Completing the square for LiHeH₆¹⁰⁺ as a hexagonal bipyramid

Nuclei 1–6 (charge 1) are at height z = 0, 0.5 from the z axis, at azimuths 0°, 60°, …, 300°; nucleus 7 (charge 2) is at (0,0,0.6); nucleus 8 (charge 3) is at (0,0,−0.6). They are held fixed. An electron in ℝ³, at distances r₁, …, r₈ from them, has H = −½Δ − 1/r₁ − … − 1/r₆ − 2/r₇ − 3/r₈ in atomic units. We bound its ground energy E from below by an inequality that holds point by point.

Bounds are rounded outwards (lower ones down, upper ones up), and the proved floor on W also leaves a small margin. Gaps, and the percentages of them closed, come from the printed numbers.

For any real vector field F, ‖∇ψ + Fψ‖² ≥ 0 shows that E is at least the infimum of W = V + ½div F − ½|F|², V being H's potential. With unit vectors uᵢ pointing away from the nuclei, div uᵢ = 2/rᵢ. So F = u₁ + u₂ + u₃ + u₄ + u₅ + u₆ + 2u₇ + 3u₈ cancels V exactly, but reaches |F| = 11 far away and proves only E ≥ −60.5.

The point group C₆v makes the sites within {1–6} equivalent. The distances are
site | to 1 | to 2 | to 3 | to 4 | to 5 | to 6 | to 7 | to 8
1 | 0 | 0.5 | 0.866 | 1 | 0.866 | 0.5 | 0.781 | 0.781
7 | 0.781 | 0.781 | 0.781 | 0.781 | 0.781 | 0.781 | 0 | 1.2
8 | 0.781 | 0.781 | 0.781 | 0.781 | 0.781 | 0.781 | 1.2 | 0

Keep those cusps but let F = Σ fᵢuᵢ weaken with tᵢ = rᵢ/(rᵢ + 0.6). Then V + ½div F = Σ [(fᵢ − Zᵢ)/rᵢ + ½uᵢ·∇fᵢ], Zᵢ being the charges. Tuning the coefficients, and then searching among round ones nearby, gives
f₁ = 1 − 2.5t₁ − 4.1t₁² + 1.2t₁(t₂+t₆) + 2.5t₁(t₃+t₅) − 4t₁t₄ + 1.9t₁t₇ + 1.1t₁t₈,
f₇ = 2 − 0.7t₇ − 4t₇² + 0.2t₇(t₁+t₂+t₃+t₄+t₅+t₆) + 0.4t₇t₈,
f₈ = 3 − 2.7t₈ − 5.1t₈² + 1.6t₈(t₁+t₂+t₃+t₄+t₅+t₆) − 3.1t₈t₇,
and the others by symmetry. Far away every t is 1, so Σ fᵢ = 6×0.8 + (−1.1) + 1.7 = 5.4 and W = −14.58. At some nearer points, in floating point, with W from the two rounded columns before it:
point | all tᵢ | all fᵢ | V + ½div F | ½F² | W
centroid | 0.45 0.45 0.45 0.45 0.45 0.45 0.50 0.50 | 0.40 0.40 0.40 0.40 0.40 0.40 1.02 1.78 | −15.338 | 0.288 | −15.626
midway 1–2 | 0.29 0.29 0.52 0.60 0.60 0.52 0.55 0.55 | 0.81 0.81 0.07 0.35 0.35 0.07 0.83 1.52 | −12.872 | 2.419 | −15.291
midway 1–8 | 0.39 0.47 0.55 0.57 0.55 0.47 0.61 0.39 | 0.62 0.40 0.22 0.32 0.22 0.40 0.55 2.29 | −13.661 | 1.652 | −15.313
midway 1–7 | 0.39 0.47 0.55 0.57 0.55 0.47 0.39 0.61 | 0.55 0.32 0.13 0.22 0.13 0.32 1.43 1.64 | −13.267 | 2.020 | −15.287
midway 1–3 | 0.42 0.29 0.42 0.52 0.56 0.52 0.52 0.52 | 0.44 0.78 0.44 0.19 0.42 0.19 0.95 1.66 | −14.748 | 0.640 | −15.388
At a nucleus W stays finite, but can depend on the direction of approach: −13.39 ± 1.15 at 1, −14.22 ± 0.64 at 7 and −13.58 ± 0.90 at 8. The lowest value that a search finds is −15.627, at the distances 0.50, 0.50, 0.50, 0.50, 0.50, 0.50, 0.61, 0.59 from the nuclei. Points prove nothing between them, so interval arithmetic covers space, up to symmetry, with about 80000 boxes, and proves W ≥ −15.64 in all of them and beyond. Hence E ≥ −15.64.

W is concave in the coefficients, so tuning them is a convex problem. The proved floors below come from unrounded coefficients, tuned with a penalty on their size and a margin far away to spare boxes; the last column is the optimum without those, on sample points and uncertified. If ten million boxes give no proof, the penalty is raised, and the table counts only the last try. Gaps are measured from the top of −15.2450 ≤ E ≤ −15.2377, which 17 Sturmian shells give in 4.4 s.
terms in fᵢ | coefficients | E ≥ | gap/(−E) | boxes | time | optimum
tᵢ | 3 | −21.1 | 38% | 2000 | 0.6 s | −21.0
up to tᵢ² | 6 | −19.9 | 31% | 5000 | 0.6 s | −19.6
up to tᵢ⁴ | 12 | −16.7 | 9.6% | 60000 | 1.1 s | −16.6
up to tᵢ², tᵢtⱼ | 15 | −15.57 | 2.2% | 500000 | 8.1 s | −15.49
up to tᵢ³, tᵢtⱼ | 18 | −15.36 | 0.80% | 1000000 | 18 s | −15.35
up to tᵢ⁴, tᵢtⱼ, tᵢ²tⱼ, tᵢtⱼ² | 39 | −15.276 | 0.25% | 6000000 | 76 s | −15.264

From the optimum −19.6, two more powers of tᵢ close 69% of the gap, and the products tᵢtⱼ instead close 94%. In the second row, 84% of the optimum's Lagrange multipliers sit within 0.03 of {1–6}, where W swings over −16.93 ± 2.68 with the direction. With the products that swing is ± 0.97. Leaving out one product and its symmetric partners lowers the optimum −15.49 to −15.59 for t₁t₈ (0.781 apart), −15.58 for t₁t₄ (1 apart), −15.57 for t₁t₃ (0.866 apart) and −15.56 for t₇t₈ (1.2 apart), but widens the fourth row's optimal gap by under a fifth for t₁t₂ (0.5 apart) or t₁t₇ (0.781 apart).